Delsarte–Yudin bounds for 59 axes on ℝP² with the dome-shaped repulsion max(0, 1 − (r/0.7)²)²

N = 59 undirected axes in ℝ³ act as classical particles. Two at an angle θ have the distance r = sin θ. The energy E sums max(0, 1 − (r/0.7)²)² over all 1711 pairs, and E₀ is its minimum. Particles may coincide.

Bounds are rounded outwards (lower ones down, upper ones up). Gaps and the slack on the trial come from the printed bounds.

Write max(0, 1 − (r/0.7)²)² as f(t), with t = cos²θ. The zonal polynomials of ℝP² are P₁ = (3t − 1)/2, P₂ = (35t² − 30t + 3)/8, P₃ = (231t³ − 315t² + 105t − 5)/16, P₄ = (6435t⁴ − 12012t³ + 6930t² − 1260t + 35)/128, P₅ = (46189t⁵ − 109395t⁴ + 90090t³ − 30030t² + 3465t − 63)/256, … By the addition theorem, each structure factor S_k = 1 + (2/59) Σ_pairs P_k(t) is a sum of squares. For h = Σ c_k P_k,
E = 1740.5 c₀ − 29.5 h(1) + Σ_pairs (f − h) + 29.5 Σ_(k≥1) c_k S_k,
so E₀ ≥ 1740.5 c₀ − 29.5 h(1) if h ≤ f and c₁, c₂, … ≥ 0. Numerically f = 0.0876 + 0.354 P₁ + 0.373 P₂ + 0.197 P₃ + 0.0210 P₄ − 0.0360 P₅ − 0.00888 P₆ + 0.0140 P₇ + … The negative P₅ term rules out h = f.

Linear programs find h, and interval arithmetic proves h ≤ f. The dual optimum (uncertified) gives a particle w partners at each contact point t, and its first negative S_k shows the least degree worth trying next. Up to degree 1 nothing beats h = 0 noticeably.
degree | t (w) with w ≥ 0.01 | f(t) | lower bound | next S_k ≤ −0.002 (k ≤ 30) | seconds
2 | 0 (25.7), 0.579 (32.3) | 0, 0.02 | 18.6 | S₃ = −17 | 0.06
3 | 0.095 (34.9), 0.634 (21), 1 (2.1) | 0, 0.064, 1 | 100.13 | S₄ = −5.6 | 0.05
4 | 0.081 (32.7), 0.585 (22.3), 1 (2.9) | 0, 0.023, 1 | 102.09 | S₆ = −3.4 | 0.07
6 | 0 (3.6), 0.097 (29.7), 0.593 (21.8), 1 (2.9) | 0, 0, 0.029, 1 | 102.77 | S₇ = −1.8 | 0.07
8 | 0.053 (19), 0.137 (14.7), 0.596 (21.5), 1 (2.8) | 0, 0, 0.031, 1 | 103.30 | S₁₂ = −0.038 | 0.09
12 | 0 (0.02), 0.054 (19.1), 0.138 (14.6), 0.596 (21.5), 1 (2.8) | 0, 0, 0, 0.031, 1 | 103.30 | S₂₀ = −1.7 | 0.1
20 | 0.049 (14.7), 0.085 (7), 0.143 (12), 0.596 (21.5), 1 (2.8) | 0, 0, 0, 0.031, 1 | 103.31 | – | 0.1

The best of 300 descents puts the particles on 16 sites, to within r = 0.02: 11 sites holding 4 and 5 sites holding 3. Between sites t runs from 0.033 to 0.636. Its S_k start 0.0063, 0.0095, 0.089, 0.060, 15, 1.8, 0.013. Its verified energy gives 103.31 ≤ E₀ ≤ 106.32. Random positions average 149.89, so the correlation energy (the amount that the upper bound saves) is 43.57. Relative to the correlation energy, the gap is 201% at degree 2, 14% at 3, 9.7% at 4, 8.1% at 6, 6.9% at 8, 6.9% at 12 and 6.9% at 20.

A short certificate is exactly
h = 0.07629 + 0.3207 P₁ + 0.3536 P₂ + 0.1886 P₃ + 0.0279 P₄ + 0.0198 P₆ + 0.0131 P₇,
with h ≤ f proved on 15 subintervals. It has h(1) = 0.99999 against f(1) = 1, so E₀ ≥ 103.28. Its slack on the trial is 3.04. From unrounded values, the S_k supply 58.4% of that, including S₂ (3.3%), S₃ (16.3%) and S₆ (35.1%). The table shares out the rest, assigning the trial's pairs to the nearest local minimum of f − h.
t | P₁, P₂, P₃, P₄, P₆, P₇ | f | h | pairs | share of slack
0.053 | −0.421, 0.189, −0.018, −0.11, −0.222, 0.207 | 0 | −0.00002 | 380 | 0.9%
0.138 | −0.293, −0.059, 0.256, −0.282, 0.012, −0.157 | 0 | −0.00001 | 630 | 4.2%
0.596 | 0.394, −0.306, −0.338, 0.114, 0.012, −0.256 | 0.03080 | 0.03079 | 620 | 36.5%
1 | 1, 1, 1, 1, 1, 1 | 1.00000 | 0.99999 | 81 | under 0.1%

The same h gives E₀ ≥ 0.038145N² − 0.499995N for every N.
N | lower | trial's sites × occupancy | upper
57 | 95.43 | 9×4 + 7×3 | 98.71
58 | 99.32 | 10×4 + 6×3 | 102.20
59 | 103.28 | 11×4 + 5×3 | 106.32
60 | 107.32 | 12×4 + 4×3 | 110.83
61 | 111.43 | 13×4 + 3×3 | 114.69

Must particles come close? If all pairs have r ≥ r₀, h ≤ f is only needed there, and degree 30 gives E ≥ 103.39 for r₀ = 0.02, E ≥ 104.16 for r₀ = 0.05 and E ≥ 107.58 for r₀ = 0.1. The last exceeds the upper bound, so every ground state has a pair with r < 0.1.